Closed-form bounds for a 4×4 torus in the Hubbard model

The 16 sites have one orbital each, and the 32 bonds are 1–2–3–4, 5–6–7–8, 9–10–11–12, 13–14–15–16, 1–4, 1–5, 1–13, 2–6, 2–14, 3–7, 3–15, 4–8, 4–16, 5–8, 5–9, 6–10, 7–11, 8–12, 9–12, 9–13, 10–14, 11–15, 12–16 and 13–16. The Hamiltonian is H = −t Σ hᵢⱼ + U Σ nᵢ↑nᵢ↓, where hᵢⱼ = Σσ (c†ᵢσ cⱼσ + h.c.) hops along a bond. Here t = 1 and U = 3, so energies are in units of t.

We bracket E₀, the lowest energy of this finite lattice model with 16 electrons, from the bond graph and its spectrum. Working figures are rounded, while bounds come from interval arithmetic.

Bounds are rounded outwards (lower ones down, upper ones up), and working figures to the nearest. Gaps and percentages come from the printed bounds.

The graph is bipartite, with the eight sites 1, 3, 6, 8, 9, 11, 14 and 16 on one sublattice and eight on the other, so by Lieb's theorem the ground state has spin 0. Its adjacency matrix A has six zero eigenvalues, and the others are ±x, where y = x² solves y⁵ − 32y⁴ + 352y³ − 1792y² + 4352y − 4096 = 0. So x = 4 and 2 (four times). Dropping the repulsion gives E₀ ≥ −2Σx ≥ −24.000.

Langer and Mattis's bound splits H − 12 by spin, into two copies of Tσ + 0.75Σsᵢ(nᵢσ − ½), where Tσ is one spin's hopping and sᵢ = 2nᵢ,−σ − 1 = ±1 is conserved. With s the diagonal matrix of those signs, each is at least −½tr√(A² + 0.5625 − 0.75(As + sA)). Changing sign on one sublattice reverses only the last term, so by concavity it can be dropped:
E₀ ≥ 12 − tr√(A² + 0.5625) ≈ 12 − 2(4.0697 + 4×2.1360) − 6×0.75 = −17.7274, and the certified bound is E₀ ≥ −17.728.

Counting closed walks avoids the eigenvalues. From tr A² = 64, Jensen's inequality gives E₀ ≥ 12 − 16√(4 + 0.5625) ≥ −22.177. The graph has 32 bonds, 96 two-bond paths, 288 three-bond paths, 64 three-armed stars, 24 4-cycles, 192 tailed 4-cycles and 128 6-cycles, so tr A⁴ = 2×32 + 4×96 + 8×24 = 640 and tr A⁶ = 2×32 + 12×96 + 6×288 + 12×64 + 48×24 + 12×192 + 12×128 = 8704. The Gauss rule with these moments of y = x² has nodes at the roots of y² − 16y + 24, 1.6754 and 14.3246, with weights 13.0596 and 2.9404. It can only overestimate √(y + 0.5625), whose fourth derivative is negative, so E₀ ≥ −18.882, which recovers 74% of the 4.449 that Jensen lost.

For upper bounds, let the two spins fill the negative levels of −A with opposite staggered potentials ±Δ. At Δ = 0.9, with ω = √(x² + Δ²), each eigenvalue ±x contributes −x²/ω to the hopping energy and Δ/ω to the total staggered moment.

x | eigenvalues | ω | x²/ω | Δ/ω
4.00000 | 2 | 4.10000 | 3.90244 | 0.21951
2.00000 | 8 | 2.19317 | 1.82384 | 0.41036
0.00000 | 6 | 0.90000 | 0.00000 | 1.00000

The hopping energy is −22.39560, and the moment per site is m = 0.607619. Each site's double occupancy is (1 − mᵢ²)/4, and uneven moments only lower the total, so this spin-density wave's repulsion is at most 12(1 − m²) ≈ 7.56959, and E₀ ≤ −14.826.

A product of singlets puts the two-electron ground state on 1–13, 2–14, 3–15, 4–16, 5–9, 6–10, 7–11 and 8–12 (1.5 − √6.25 = −1.0000 each). The other 24 bonds average to zero, so E₀ ≤ −8.000.

With the spin-density wave, −17.728 ≤ E₀ ≤ −14.826, a gap of 20% of that state's binding energy from separate sites. Redoing the closed-form constructions at other U gives:

U | E₀ ≥ | ≤ spin-density wave | ≤ product of singlets | gap to the best of these
0.5 | −22.786 | −22.302 | −14.124 | 2.2%
1 | −21.641 | −20.653 | −12.492 | 4.8%
2 | −19.555 | −17.555 | −9.888 | 11%
4 | −16.135 | −12.566 | −6.627 | 28%
8 | −11.572 | −7.389 | −3.777 | 57%
16 | −7.091 | −3.911 | −1.969 | 81%